Handy–Bessis bounds for a symmetric top in the potential 8 cos θ − 6 cos²θ, with M = 3 and K = 2

A symmetric top, whose axis is at an angle θ to a field, has H = J² + V with V = 8 cos θ − 6 cos²θ. Energies are in units of the rotational constant B, and leave out the constant (A − B)K². The angular momentum is M = 3 about the field and K = 2 about the axis, and J is not truncated. Bound the lowest level of this sector, E₀.

Bounds, including derived ones, are rounded outwards (lower ones down, upper ones up). Widths come from the printed numbers.

Let z = cos θ, with a prime for d/dz. The lowest state has no node, so μₜ = ∫zᵗ Gψ dz, with G = (1 − z)^(1/2) (1 + z)^(5/2), are the moments of a positive measure. For a test function Gh, (H − E)Gh = GR with
  R = (z² − 1)h″ + (8z − 4)h′ + (−6z² + 8z + 12 − E)h.
At E = E₀, ∫GRψ dz = 0. Taking h = zᵗ gives
  −6μₜ₊₂ + 8μₜ₊₁ + [(t + 3)(t + 4) − E]μₜ − 4tμₜ₋₁ − t(t − 1)μₜ₋₂ = 0
With μ₀ = 1, in terms of E and μ₁,
  μ₂ = (12 − E + 8μ₁)/6
  μ₃ = (36 − 4E + 92μ₁ − 3Eμ₁)/18
  μ₄ = (1332 − 158E + 3E² + 1312μ₁ − 48Eμ₁)/108
  μ₅ = (8568 − 1136E + 24E² + 15652μ₁ − 846Eμ₁ + 9E²μ₁)/324
  μ₆ = (274176 − 37828E + 1170E² − 9E³ + 313952μ₁ − 17904Eμ₁ + 216E²μ₁)/1944

Their Hankel matrix must be positive, also when weighted by 1 − z². For instance,
  μ₂ − μ₁² = (12 − E + 8μ₁ − 6μ₁²)/6 ≥ 0
  μ₂μ₄ − μ₃² = (4464 − 884E + 54E² − E³ + 4384μ₁ − 416Eμ₁ + 8E²μ₁ − 2144μ₁² + 240Eμ₁² − 6E²μ₁²)/216 ≥ 0
Where that fails, some h has R > 0, which the integral above forbids at E₀. At E = 13.74,
  h = z⁴ − 3z³ + 5.5z² − 6.04z + 7.2
  h′ = 4z³ − 9z² + 11z − 6.04
  h″ = 12z² − 18z + 11
  R = −6z⁶ + 26z⁵ − 14.74z⁴ − 20.54z³ + 21.91z² − 6.2104z + 0.632
R is positive for −1 < z < 1, with minimum 0.069 at z ≈ 0.768. As h > 0 too, the local energy E + R/h exceeds E, and E₀ > 13.74 (Barta).
At E = 14.1,
  h = −z² + 2z − 4
  h′ = −2z + 2
  h″ = −2
  R = 6z⁴ − 20z³ + 24.1z² − 12.2z + 2.4
R is positive for −1 < z < 1, with minimum 0.20 at z ≈ 0.517. Here h < 0, so the local energy E + R/h is below E, and E₀ < 14.1.
At E = 13.835,
  h = −z⁴ + 4z³ − 10.3z² + 13.1z − 17.37
  h′ = −4z³ + 12z² − 20.6z + 13.1
  h″ = −12z² + 24z − 20.6
  R = 6z⁶ − 32z⁵ + 51.635z⁴ − 32.34z³ + 6.5205z² + 0.2015z + 0.07395
R is positive for −1 < z < 1, with minimum 0.035 at z ≈ 0.645. Here h < 0, so the local energy E + R/h is below E, and E₀ < 13.835.
The table has the best bounds found as more moments are used, each with an exactly checked h. Diagonalization guides the search for E. The interval's width is relative to the first excitation energy in this sector, E₁ − E₀ ≈ 6.44.

moments up to | matrix size | E₀ | width | seconds
z² | 2 | [−2.1, 14.7] | 2.6 | 0.03
z⁴ | 3 | [11.2, 14.01] | 0.44 | 0.03
z⁶ | 4 | [13.76, 13.831] | 0.011 | 0.04
z⁸ | 5 | [13.8168, 13.81812] | 2.0×10⁻⁴ | 0.05
z¹⁰ | 6 | [13.817736, 13.817757] | 3.3×10⁻⁶ | 0.06
z¹² | 7 | [13.81774990, 13.81775011] | 3.3×10⁻⁸ | 0.06

With moments up to z⁶: without the matrix weighted by 1 − z², only E₀ ≤ 13.841 is found.

Perturbation theory about the free top multiplies its lowest state by 1 + h₁ + h₂ + …, with
  h₁ = (−2z + z²)/3
  h₂ = (−248z + 688z² − 588z³ + 135z⁴)/2970
Its partial sums, of the terms as rounded, compare with the best bounds on E₀ as follows.

order | energy term | sum | (sum − nearer bound)/(E₁ − E₀)
0 and 1 | 14 | 14.000000 | 0.028
2 | −64/495 ≈ −0.129293 | 13.870707 | 0.0082
3 | −2176/57915 ≈ −0.037572 | 13.833135 | 0.0024
4 | ≈ −0.011163 | 13.821972 | 6.6×10⁻⁴
5 | ≈ −0.003182 | 13.818790 | 1.6×10⁻⁴
6 | ≈ −0.000832 | 13.817958 | 3.2×10⁻⁵

Let E* be the lowest level for M = 4. With test functions (1 − z) (1 + z)³ h,
  R = (z² − 1)h″ + (10z − 4)h′ + (−6z² + 8z + 20 − E)h
  −6μₜ₊₂ + 8μₜ₊₁ + [(t + 4)(t + 5) − E]μₜ − 4tμₜ₋₁ − t(t − 1)μₜ₋₂ = 0
  μ₂ = (20 − E + 8μ₁)/6
  μ₃ = (68 − 4E + 122μ₁ − 3Eμ₁)/18
  μ₄ = (3028 − 218E + 3E² + 1840μ₁ − 48Eμ₁)/108
At E = 21.57,
  h = z⁴ − 3z³ + 6.3z² − 7.9z + 11.9
  h′ = 4z³ − 9z² + 12.6z − 7.9
  h″ = 12z² − 18z + 12.6
  R = −6z⁶ + 26z⁵ − 11.37z⁴ − 21.49z³ + 18.109z² − 3.797z + 0.317
R is positive for −1 < z < 1, with minimum 0.078 at z ≈ 0.144. Also h > 0, so E* > 21.57.
At E = 21.85,
  h = −z² + 2.2z − 4.4
  h′ = −2z + 2.2
  h″ = −2
  R = 6z⁴ − 21.2z³ + 23.85z² − 9.27z + 1.34
R is positive for −1 < z < 1, with minimum 0.18 at z ≈ 0.302. Here h < 0, so the local energy E + R/h is below E, and E* < 21.85.
Moments up to z¹² put E* in [21.60920161, 21.60920168], and E* − E₀ in [7.79145150, 7.79145178].